An acceptor in a cubic valence band without spin–orbit coupling under uniaxial strain

The Luttinger parameters are γ₁ = 1, γ₂ = 0.3 and γ₃ = 0.1. With spin-1 matrices J, in effective atomic units, H = 1.1p² − 0.9Σ_a p_a²J_a² − 0.3Σ_(a<b) p_ap_b(J_aJ_b + J_bJ_a) + 0.25J_z² − 1/r. Enclose E, the lowest level with F_z = L_z + J_z ≡ 1 mod 4 and even parity, in the 3D continuum.

Bounds, including intermediate ones, are rounded outwards (lower ones down, upper ones up); even an exact value may get a small safety margin. Gaps and percentages come from the printed numbers.

The bands' inverse masses are 0.4 and 2.2 along [001], and 0.8 and 1.4 along [111]. At p = 0 the states J_z = 1, 0, −1 have energies 0.25, 0 and 0.25, so the lowest edge is E₀ = 0. The kinetic energy is ½p·Gp for a 9×9 matrix G, whose symmetric choice has eigenvalues 0.1 (×3), 0.7 (×3), 1.9 (×2) and 2.8. The momenta commute, so 0.3iε_abc J_c can be added to G_ab for free, which makes them 0.4 (×6), 1.6 (×2) and 3.4.

The kinetic energy is at least 0.1995p², and the sector's lowest Coulomb level has n = 1, so E ≥ −1/(2·0.399·1²) ≥ −1.2532. From above, the trial function e^(−λr) with nℓ, m, spin = 1s, 0, 1 has ⟨H⟩ = 0.5λ² − λ + 0.25, and λ = 1 gives E ≤ −0.25.

To prove E ≥ ε, show that H − ε has no negative eigenvalue. For a share t of the kinetic energy, write H − ε = [t(p² + λ²)/2 − 1/r] + W. The bracket is diagonal in the Sturmians, which are Coulomb functions with the common exponent λ and ⟨1/r⟩ = 1. Its entries are tλn − 1, with n = radial nodes + ℓ + 1, so only the first few are negative. W is a sum of squares ‖Xψ‖². Projecting each Xψ on a few Sturmians can only lower it, and leaves a finite matrix (Bazley–Fox).

Take t = 0.39, λ = 2 and ε = −0.7801, so that W = ½p·(G − 0.39)p + diag(0.2501, 0.0001, 0.2501). Drop the last term, which is positive. Let c₁ to c₇ be ψ's coefficients on (nℓ, m, spin) = (1s, 0, 1), (2s, 0, 1), (3s, 0, 1), (3d, 2, −1), (3d, 1, 0), (3d, 0, 1), (3d, −2, −1). The bracket is nonnegative on all others, and on these it gives
  −0.22c₁² + 0.56c₂² + 1.34c₃² + 1.34c₄² + 1.34c₅² + 1.34c₆² + 1.34c₇².
Projected on n ≤ 2, the term in p·(G − t)p adds
  0.4575(c₁ − (√3/3)c₃ + (80/61)c₄ − (20√2/61)c₅ + (20√6/61)c₆ + (40/61)c₇)²
  + 0.4231(c₄ − 0.3452c₅ + 0.01898c₆ − 0.9299c₇)²
  + 0.7612(c₅ − 8.816e-5 c₆ + 0.004319c₇)²
  + 0.01477(c₆ + 0.7777c₇)²
  + 0.03848(c₇)².
The sum has the diagonal 0.238, 0.560, 1.49, 2.55, 2.25, 1.65, 1.95. Eliminating c₇ down to c₁ gives the pivots 1.95, 1.62, 2.23, 2.34, 1.42, 0.560, 0.0024. With no negative pivots, E ≥ −0.7801.

Now every square is projected on n ≤ N + 1 and ℓ ≤ max ℓ + 1. The upper bound is Rayleigh–Ritz's on n ≤ N, with its own λ, and both are checked in interval arithmetic.
N | max ℓ | functions | λ | t | lower | upper | gap/binding | seconds, given λ
1 | 0 | 1 | 1.8 | 0.38 | −0.63 | −0.25 | 0.91 | 0.1
2 | 1 | 2 | 1.6 | 0.39 | −0.55 | −0.25 | 0.72 | 0.1
3 | 2 | 7 | 1.6 | 0.37 | −0.479 | −0.387 | 0.22 | 0.1
5 | 4 | 24 | 1.6 | 0.34 | −0.441 | −0.4107 | 0.073 | 0.2
7 | 5 | 48 | 1.6 | 0.33 | −0.429 | −0.4134 | 0.037 | 0.2
10 | 6 | 124 | 3 | 0.093 | −0.4206 | −0.41630 | 0.010 | 0.2
14 | 7 | 212 | 4 | 0.052 | −0.4183 | −0.41661 | 0.0041 | 0.4
20 | 8 | 500 | 5 | 0.033 | −0.41733 | −0.41692 | 9.8e-4 | 1
24 | 9 | 640 | 5 | 0.033 | −0.41718 | −0.41693 | 6.0e-4 | 2
The binding energy obeys 0.41693 ≤ −E ≤ 0.41718, and relative gaps use its lower end. The earlier lower bounds fall short of the best upper one by 201% (G's least eigenvalue) and 87% (the worked projection).

Keeping only the lowest angular momenta, at N = 14 and the same λ, with t searched afresh:
max ℓ | its weight in ψ at N = 24 (uncertified) | lower | upper
0 | 0.8900 | −0.66 | −0.24
2 | 0.1017 | −0.443 | −0.397
4 | 0.0075 | −0.4207 | −0.4142

The best Ritz function's moments (uncertified), with the first trial's in brackets, are ⟨1/r⟩ ≈ 1.33 (1.00), ⟨r⟩ ≈ 1.18 (1.50), ⟨p²⟩ ≈ 2.20 (1.00), ⟨J_z⟩ ≈ 0.844 (1.00) and ⟨J_z²⟩ ≈ 0.991 (1.00).

Other levels, bounded the same way:
sector | level | lower | upper | level − E ≥ | ≤
F_z ≡ 0 mod 4, even | 1 | −0.66348 | −0.66321 | −0.24655 | −0.24603
F_z ≡ 1 mod 4, odd | 1 | −0.20767 | −0.20764 | 0.20926 | 0.20954
F_z ≡ 0 mod 4, odd | 1 | −0.10294 | −0.10284 | 0.31399 | 0.31434

Varying the coefficient of J_z²:
coefficient of J_z² | binding at least | at most
0 | 0.66530 | 0.66557
0.125 | 0.54100 | 0.54133
0.25 | 0.41693 | 0.41718
0.5 | 0.1705 | 0.1727
1 | 0.05854 | 0.05866